Ground-state energy of a 4:1 mixture of vortices with Z = 3 and 4 in 2 dimensions

Classical vortices of the species P and Q, with charges Z = 3 and 4, fill a plane in the proportions 4:1. The pair energy is −Z_i Z_j ln r. A rigid background of charge density −1 neutralizes them, so a formula unit takes the area 16. Bound E₀, the infimum of the energy per formula unit P₄Q over all periodic arrangements, with any cell.

Bounds are rounded outwards (lower ones down, upper ones up). Gaps and other differences come from the printed bounds.

Spread each charge over a disc of radius a. That can only lower the repulsions, and the smeared system's field energy is nonnegative. Undoing the self-energy and the change in the background's attraction leaves (Z²/2)(ln a − 1/4) − πZa²/4 per particle (Onsager, Lieb and Narnhofer). With one radius for all, the best area is ΣZ²/ΣZ = 52/16, so a = 1.017 and E₀ ≥ −19.059 (bounds use the unrounded a). It's better to let each cover just the background that it neutralizes, which gives Z²(½ ln a − 3/8):
species | a | bound per particle | number
P | 0.97721 | −3.4787646 | 4
Q | 1.1284 | −5.0337421 | 1
The sum is E₀ ≥ −18.9489.

Neutral crystals can coexist as thick slabs, and their energies add. The table gives Ewald energies per particle. It has the pure crystals and the best compounds tried (overall or for this composition), whose free parameters are tuned within a range.
formula | structure type | if unmixed | change | value, at most
P | triangular | – | – | −3.47315077
Q | triangular | – | – | −5.02376198
PQ₂ | centred honeycomb | −4.50689158 | 0.010 | −4.49686787
PQ₂ | double rows (b/a = 4.93) | −4.50689158 | 0.013 | −4.49373188
P₂Q | centred honeycomb | −3.99002117 | 0.0065 | −3.98352479
PQ₃ | centred kagome | −4.63610918 | 0.019 | −4.61756310
P₄Q | squares in squares | −3.78327301 | 0.059 | −3.72472325
The lowest combination with the right composition is 4 P + Q, with E ≤ −18.916365. This state is 0.032535 above the better smearing bound. Overlaps account (from unrounded values) for 8.7% (P–P) and 3.9% (Q–Q), and field energy for the rest.

More generally, replace each pair energy by a smooth h_ij(r) that is no larger. If the matrix of Fourier transforms ĥ_ij(k) is positive semidefinite, the sum of h over all pairs and self-pairs is a sum of squares over k, so keeping k = 0 alone gives E₀ ≥ [Σ n_i n_j ∫(h_ij − v_ij)/16 − Σ n_i h_ii(0)]/2, where n = 4, 1 and v_ij is the true pair energy. A semidefinite program takes h_ij as a Gaussian-smoothed pair energy plus a polynomial in r² times a Gaussian, and interval arithmetic verifies it. Its dual is the relaxed optimum, a set of neighbour shells (uncertified, and counted only above 0.02 neighbours) that no crystal need have. The uniform discs aren't among these functions, which is why a low degree can do worse. The table has the nearest shell of each kind of pair. Gaps are relative to ΣZ² = 52, the coupling of a formula unit.
method | P around P | Q around P | Q around Q | lower bound | gap | seconds (per Gaussian width)
one radius | – | – | – | −19.059 | 0.27% | –
own radii | – | – | – | −18.9489 | 0.063% | –
degree 3 | 5.24 at 1.88 | 1.06 at 2.03 | 2.27 at 2.18 | −18.9646 | 0.093% | 0.1
degree 7 | 4.92 at 1.86 | 1.02 at 2.01 | 2.32 at 2.16 | −18.92117 | 0.0092% | 0.2
degree 15 | 4.4 at 1.86 | 1.48 at 2.01 | 0.57 at 2.16 | −18.917358 | 0.0019% | 0.5
degree 25 | 4.33 at 1.86 | 1.55 at 2.01 | 0.33 at 2.16 | −18.917212 | 0.0016% | 1.0
So −18.917212 ≤ E₀ ≤ −18.916365. For comparison, P has 6 P around P at 1.86; Q has 6 Q around Q at 2.15.

Do the species mix? For one species with Z = 1 at density 1, the same method proves an energy ε of at least −0.66055872 per particle. By scaling, a fully separated state, whatever its crystals, has E ≥ Σ n Z²(ε + ¼ ln Z) ≥ −18.916366, and the pure crystals above give E ≤ −18.916365. No trial state here is below −18.916366, so the bounds only show that mixing saves at most 0.000847 per formula unit.